Charge transfer with four strictly correlated electrons on 8 sites of a triangular lattice

A finite lattice model has four electrons, at most two per site. Along two unit vectors at 60°, the sites are A (1,0), B (2,0), C (1,1), D (0,2), E (5,0), F (5,1), G (4,2), H (5,2):

  A B     E
   C       F
  D       G H

The Coulomb pair energy 60/r is rounded to w = 60, 35, 30, 20, 17, 17, 15, 14, 13, 12, 11 at squared distances r² = 1, 3, 4, 9, 12, 13, 16, 19, 21, 25, 28. A pair on one site has w = 180. For 0 ≤ x ≤ 0.9 the mean occupations are ρ = A 0.4, B 0.3, C 0.9 − x, D 2 − x, E 0.2, F x, G x, H 0.2. A plan is a mixture of configurations (lists of occupied sites) with these means, and V(x) is the least mean repulsion of any plan.

The pair energies are
    A   B   C   D   E   F   G   H
A 180  60  60  35  15  13  14  11
B     180  60  30  20  17  17  14
C         180  60  17  15  17  13
D             180  14  13  15  12
E                 180  60  35  30
F                     180  60  60
G                         180  60
H                             180

Lower bounds. For a potential u on the sites, let c be the least of repulsion minus summed u over the 266 configurations. Averaging over a plan gives V(x) ≥ c + Σ u_i ρ_i(x), a line of slope u_F + u_G − u_C − u_D. Each u below is optimal at the stated x, and a configuration that attains c is in brackets.
1. At x = 0, u = (93, 83, 145, 239, 8, 4, 9, 0) has c = 430 − 716 = −286 (ACDD) and Σuρ = 672.2 − 371x, so V ≥ 386.2 − 371x.
2. At x = 0.9, u = (0, 2, 30, 146, 46, 73, 50, 43) has c = 150 − 269 = −119 (ADFG) and Σuρ = 337.4 − 53x, so V ≥ 218.4 − 53x.
3. Lines 1 and 2 cross at x ≈ 0.53, where u = (45, 39, 75, 168, 0, 25, 29, 20) has c = 196 − 313 = −117 (ACDF) and Σuρ = 437.2 − 189x, so V ≥ 320.2 − 189x.
4. Lines 1 and 3 cross at x ≈ 0.36, where u = (54, 47, 106, 199, 9, 5, 10, 0) has c = 196 − 364 = −168 (ACDF) and Σuρ = 530.9 − 290x, so V ≥ 362.9 − 290x.
5. Lines 2 and 3 cross at x ≈ 0.75, where u = (13.5, 15.5, 43.5, 159.5, 0, 24.5, 28.5, 19) has c = 150 − 226 = −76 (ADFG) and Σuρ = 372 − 150x, so V ≥ 296 − 150x.
6. Lines 1 and 4 cross at x ≈ 0.29, where u = (91, 84, 143, 236, 9, 5, 10, 0) has c = 196 − 475 = −279 (ACDF) and Σuρ = 664.1 − 364x, so V ≥ 385.1 − 364x.
7. Lines 3 and 4 cross at x ≈ 0.42, where u = (45, 38, 97, 190, 0, 24, 29, 19) has c = 196 − 356 = −160 (ACDF) and Σuρ = 500.5 − 234x, so V ≥ 340.5 − 234x.
8. Lines 3 and 5 cross at x ≈ 0.62, where u = (22, 16, 52, 168, 0, 25, 29, 20) has c = 289 − 383 = −94 (ADDF) and Σuρ = 400.4 − 166x, so V ≥ 306.4 − 166x.
9. Lines 1 and 6 cross at x ≈ 0.16, where u = (90, 83, 142, 236, 8, 4, 9, 0) has c = 191 − 468 = −277 (ACDH) and Σuρ = 662.3 − 365x, so V ≥ 385.3 − 365x.
10. Lines 3 and 7 cross at x ≈ 0.45, where u = (45, 38, 75, 168, 0, 24, 29, 19) has c = 196 − 312 = −116 (ACDF) and Σuρ = 436.7 − 190x, so V ≥ 320.7 − 190x.

Upper bounds. At both ends, and wherever the highest line changes, a plan attains it:
x = 0: 0.3 ACDD + 0.3 BCDD + 0.2 CDDH + 0.1 ADDE + 0.1 CDDE costs 0.3·430 + 0.3·420 + 0.2·337 + 0.1·293 + 0.1·345 = 386.2.
Lines 1 and 9, x = 0.9/6 = 0.15: 0.3 BCDD + 0.15 ACDH + 0.15 ADDG + 0.15 CDDF + 0.1 ADDE + 0.1 CDDE + 0.05 CDDH costs 0.3·420 + 0.15·191 + 0.15·294 + 0.15·341 + 0.1·293 + 0.1·345 + 0.05·337 = 330.55.
Lines 9 and 6, x = 0.2: 0.2 ACDH + 0.2 BCDD + 0.2 CDDF + 0.1 ADDE + 0.1 ADDG + 0.1 BDDG + 0.1 CDDE costs 0.2·191 + 0.2·420 + 0.2·341 + 0.1·293 + 0.1·294 + 0.1·287 + 0.1·345 = 312.3.
Lines 6 and 4, x = 22.2/74 = 0.3: 0.3 BDDG + 0.2 ACDH + 0.2 CDDF + 0.1 ACDF + 0.1 ADDE + 0.1 CDDE costs 0.3·287 + 0.2·191 + 0.2·341 + 0.1·196 + 0.1·293 + 0.1·345 = 275.9.
Lines 4 and 7, x = 22.4/56 = 0.4: 0.3 BDDG + 0.2 ACDF + 0.2 CDEH + 0.1 ADDF + 0.1 ADDG + 0.1 CDDF costs 0.3·287 + 0.2·196 + 0.2·146 + 0.1·289 + 0.1·294 + 0.1·341 = 246.9.
Lines 7 and 10, x = 19.8/44 = 0.45: 0.3 BDDG + 0.2 ADDF + 0.2 CDEH + 0.15 ACDF + 0.1 CDFG + 0.05 ADDG costs 0.3·287 + 0.2·289 + 0.2·146 + 0.15·196 + 0.1·180 + 0.05·294 = 235.2.
Lines 10 and 3, x = 0.5: 0.3 BDDG + 0.2 ADDF + 0.2 CDEH + 0.1 ACDF + 0.1 ADFG + 0.1 CDFG costs 0.3·287 + 0.2·289 + 0.2·146 + 0.1·196 + 0.1·150 + 0.1·180 = 225.7.
Lines 3 and 8, x = 13.8/23 = 0.6: 0.3 ADFG + 0.2 BDDG + 0.2 CDEH + 0.1 ADDF + 0.1 BDDF + 0.1 CDFG costs 0.3·150 + 0.2·287 + 0.2·146 + 0.1·289 + 0.1·283 + 0.1·180 = 206.8.
Lines 8 and 5, x = 10.4/16 = 0.65: 0.4 ADFG + 0.15 BDDF + 0.15 BDDG + 0.15 CDEH + 0.1 CDFG + 0.05 DDEH costs 0.4·150 + 0.15·283 + 0.15·287 + 0.15·146 + 0.1·180 + 0.05·262 = 198.5.
Lines 5 and 2, x = 77.6/97 = 0.8: 0.4 ADFG + 0.3 BDFG + 0.2 DDEH + 0.1 CDFG costs 0.4·150 + 0.3·152 + 0.2·262 + 0.1·180 = 176.
x = 0.9: 0.4 ADFG + 0.3 BDFG + 0.1 DDFG + 0.1 DEFH + 0.1 DEGH costs 0.4·150 + 0.3·152 + 0.1·296 + 0.1·189 + 0.1·166 = 170.7.
Mixing neighbouring plans attains it in between, so V is exact throughout. Its greatest sag below its end-to-end chord is 43.52, and relative to that the largest gap was 69% with 2 lines, 14% with 3, 11% with 4, 2.9% with 5 or 6, 1.1% with 7 and 0.11% with 8 or 9.

At a kink two potentials are optimal, so their difference stops a combination of counts n from fluctuating:
x | slope | in every optimal plan
0.15 | −371 → −365 | n(ACD) = 3
0.2 | −365 → −364 | n(DH) = 2
0.3 | −364 → −290 | n(EFGH) = 1
0.4 | −290 → −234 | n(FGH) = 1
0.45 | −234 → −190 | n(CD) = 2
0.5 | −190 → −189 | n(BFH) = 1
0.6 | −189 → −166 | n(ABC) = 1
0.65 | −166 → −150 | 17n(E) + 16n(BFG) + 15n(H) = 32, and also n(ACD) = 2
0.8 | −150 → −53 | 124n(F) + 119n(E) + 75n(H) + 70n(G) = 194, and also n(EF) = 1
For any bias b between −150 and −53, V(x) − bx is least at x = 0.8.